Is the CCSD density matrix that of any state? ClSF with S–F at 1.9 Å, (4e, 4o)

The model geometry is Cs, with these bond lengths in Å: S–F 1.62; S–Cl 2.03. Angle: Cl–S–F 101°. From there S–F is set to 1.9 Å, the pieces moving rigidly. H is the Coulomb Hamiltonian of 4 electrons in the 4 natural orbitals of a ¹A′ CASSCF/cc-pVDZ solution, with 19 inner orbitals (14 a′, 5 a″) kept full. This finite model is defined by its integrals in double precision, and its lower bounds say nothing about the continuum.

Orbitals (Cs labels; main atomic weights):
1 (a′): σ(S–Cl); Cl 3p 58%, S 3p 39%
2 (a′): σ(S–F); F 2p 67%, S 3p 31%
3 (a′): σ*(S–F); S 3p 57%, F 2p 30%
4 (a′): σ*(S–Cl); S 3p 49%, Cl 3p 37%

The determinant Φ with occupations |2200⟩ lies at −956.3816 hartree. E is H's lowest singlet eigenvalue, in millihartree (mEh) from there, and −E will be called the correlation energy. Which positivity conditions do the CCSD moments break, and does that take the CCSD energy below E?

Energy bounds are rounded outwards (lower ones down, upper ones up), and the Hartree–Fock, MP2, CCSD and CCSD(T) energies towards E. The bounds' gaps, and the percentages that follow, come from the printed numbers, and are rounded up where marked ≤.

⟨H⟩ is linear in the one- and two-electron density matrices (the moments), so its minimum under conditions that every state obeys is a lower bound, here certified in interval arithmetic. The minimizing moments are called the optimum. With annihilators a, occupations n = a†a and their total N, ⟨B†B⟩ ≥ 0 for any linear combination B of monomials aa (D), a†a† (Q) or a†a (G). For aaa (T1) or a†aa (T2), the three-electron terms cancel in ⟨B†B + BB†⟩ ≥ 0. The moments are spin-invariant, and obey the sum rules ⟨X(N − 4)⟩ = ⟨XS_z⟩ = 0 for X = 1 or a†a.

Full CI (20 ¹A′ functions) gives a state Ψ with the leading weights |2200⟩ 0.934, |2020⟩ 0.047, |0202⟩ 0.016, |1111⟩ 0.0011, |0211⟩ 0.00098, |0022⟩ 0.00084. Ψ proves E ≤ −65.384 and is numerically exact, so a lower bound's gap to that is its own slack. MP2, CCSD (iterated from the CISD amplitudes) and CCSD(T) are floating-point values for the same H, on the restricted Hartree–Fock solution that Φ relaxes to. Its HOMO–LUMO gap is 0.73 hartree. In mEh from Φ, it lies at −0.775, MP2 at −40.227, CCSD at −65.300 and CCSD(T) at −65.380.

The CCSD moments are symmetrized matrix elements between its left (Λ) and right states. They obey the sum rules and give its energy, but since the two states differ, squares need not be positive. Like the optima, they are uncertified. In this selection, n with no arrow counts both spins.
rounded mean of | Ψ | CCSD | DQG+T1+T2 | DQG
n₁ | 1.964 | 1.964 | 1.964 | 1.962
n₂ | 1.902 | 1.903 | 1.902 | 1.901
n₃ | 0.098 | 0.098 | 0.098 | 0.099
n₄ | 0.036 | 0.036 | 0.036 | 0.037
a†₃↑a†₃↓a₂↓a₂↑ | −0.213 | −0.213 | −0.213 | −0.214
a†₄↑a†₄↓a₁↓a₁↑ | −0.128 | −0.128 | −0.128 | −0.130
a†₃↑a†₃↓a₁↓a₁↑ | −0.008 | −0.008 | −0.008 | −0.027

An eigenvalue is the least value of a condition's mean square over B with coefficients of norm 1. For the CCSD moments:
condition | eigenvalue | its operator B
D | −0.00009 | 0.58 a₄↓a₄↑ + 0.54 a₄↓a₃↑ − 0.54 a₄↑a₃↓ + 0.28 a₃↓a₃↑ + …
Q | −0.00004 | 0.72 a†₁↑a†₁↓ − 0.67 a†₂↑a†₂↓ − 0.14 a†₃↑a†₃↓ + …
G | −0.00019 | 0.52 a†₁↑a₄↑ + 0.52 a†₁↓a₄↓ + 0.44 a†₂↑a₃↑ + 0.44 a†₂↓a₃↓ + 0.14 a†₂↑a₄↑ + …
T1 | above −10⁻⁵ | –
T2 | −0.00022 | 0.52 n₃↓a₃↑ − 0.40 n₄↓a₄↑ + 0.33 n₄↑a₃↑ + 0.24 n₄↓a₃↑ − 0.22 n₃↑a₄↑ + …

CCSD violates D, for example on orbitals 1 [σ(S–Cl)] and 4 [σ*(S–Cl)]. Take B₁ = a₁↓a₁↑ and B₂ = a₄↓a₄↑.
rounded mean of | Ψ | CCSD
B₁†B₁ = n₁↑n₁↓ | 0.981180 | 0.981219
B₂†B₂ = n₄↑n₄↓ | 0.016628 | 0.016655
B₁†B₂ = a†₁↑a†₁↓a₄↓a₄↑ | −0.127616 | −0.127912
In the last column the cross term's size exceeds the Cauchy–Schwarz limit √(0.981219×0.016655) = 0.127837. For B = 3B₁ + 23B₂, ⟨B†B⟩ = 9×0.981219 + 529×0.016655 − 138×0.127912 = −0.010390, against 0.015824 in Ψ.

CCSD violates Q, for example on orbitals 1 [σ(S–Cl)], 2 [σ(S–F)], 3 [σ*(S–F)] and 4 [σ*(S–Cl)]. Take B₁ = a†₃↑a†₄↓, B₂ = a†₃↓a†₄↑ and B₃ = a†₁↑a†₂↓.
rounded mean of | Ψ | CCSD
B₁†B₁ = (1−n₃↑)(1−n₄↓) = 1 − n₃↑ − n₄↓ + n₃↑n₄↓ | 0.934983 | 0.934274
B₂†B₂ = (1−n₃↓)(1−n₄↑) = 1 − n₃↓ − n₄↑ + n₃↓n₄↑ | 0.934983 | 0.934274
B₃†B₃ = (1−n₁↑)(1−n₂↓) = 1 − n₁↑ − n₂↓ + n₁↑n₂↓ | 0.001372 | 0.000505
B₁†B₂ = a₄↓a₃↑a†₃↓a†₄↑ = a†₃↓a†₄↑a₄↓a₃↑ | −0.001124 | −0.001146
B₁†B₃ = a₄↓a₃↑a†₁↑a†₂↓ = a†₁↑a†₂↓a₄↓a₃↑ | 0.012010 | 0.012281
B₂†B₃ = a₄↑a₃↓a†₁↑a†₂↓ = a†₁↑a†₂↓a₄↑a₃↓ | −0.018795 | −0.018360
For B = 2B₁ − 3B₂ − 138B₃, the last column gives ⟨B†B⟩ = 4×0.934274 + 9×0.934274 + 19044×0.000505 + 12×0.001146 − 552×0.012281 − 828×0.018360 = −0.204658, against 16.104855 in Ψ.

CCSD violates G, for example on orbitals 1 [σ(S–Cl)], 2 [σ(S–F)], 3 [σ*(S–F)] and 4 [σ*(S–Cl)]. Take B₁ = a†₃↑a₂↓, B₂ = a†₃↑a₁↓ and B₃ = a†₂↑a₄↓.
rounded mean of | Ψ | CCSD
B₁†B₁ = n₂↓(1−n₃↑) = n₂↓ − n₂↓n₃↑ | 0.950219 | 0.950385
B₂†B₂ = n₁↓(1−n₃↑) = n₁↓ − n₁↓n₃↑ | 0.934352 | 0.933635
B₃†B₃ = (1−n₂↑)n₄↓ = n₄↓ − n₂↑n₄↓ | 0.001408 | 0.000543
B₁†B₂ = (1 − n₃↑)a†₂↓a₁↓ | −0.000285 | −0.000333
B₁†B₃ = a†₂↓a₃↑a†₂↑a₄↓ = −a†₂↑a†₂↓a₄↓a₃↑ | 0.013489 | 0.013551
B₂†B₃ = a†₁↓a₃↑a†₂↑a₄↓ = a†₁↓a†₂↑a₄↓a₃↑ | −0.018795 | −0.018360
For B = 2B₁ − 3B₂ − 138B₃, the last column gives ⟨B†B⟩ = 4×0.950385 + 9×0.933635 + 19044×0.000543 + 12×0.000333 − 552×0.013551 − 828×0.018360 = −0.133089, against 16.019228 in Ψ.

The lower bounds L are:
conditions | L | gap over −E | seconds
DQ | −99.949 | 53% | 0.02
DQG | −66.266 | 1.3% | 0.03
DQG+T1 | −65.468 | 0.13% | 0.03
DQG+T1+T2 | −65.386 | ≤ 0.0031% | 0.09
Each comes with an identity ⟨H⟩ − L = a sum of squares, which holds for any moments that obey the sum rules. Split by condition, the certificates found give, in mEh:
certificate | moments | D | Q | G | T1 | T2 | rounding | ⟨H⟩ − L
DQ | Ψ | 15.326 | 19.238 | – | – | – | 0.001 | 34.565
DQ | CCSD | 15.173 | 19.476 | – | – | – | 0.000 | 34.649
DQG | Ψ | 0.092 | 0.109 | 0.680 | – | – | 0.001 | 0.882
DQG | CCSD | 0.072 | 0.099 | 0.794 | – | – | 0.001 | 0.966
DQG+T1 | Ψ | 0.006 | 0.019 | 0.039 | 0.019 | – | 0.001 | 0.084
DQG+T1 | CCSD | 0.001 | −0.001 | 0.081 | 0.086 | – | 0.001 | 0.168
DQG+T1+T2 | Ψ | 0.000 | 0.000 | 0.001 | 0.000 | 0.000 | 0.001 | 0.002
DQG+T1+T2 | CCSD | 0.001 | 0.002 | −0.003 | 0.004 | 0.082 | 0.000 | 0.086

CCSD is at least 0.084 mEh above E (about 0.13% of −E), although no state has its moments. CCSD(T) is at least 0.004 mEh above E (about 0.0061% of −E). MP2 is at least 25.157 mEh above E (about 38% of −E).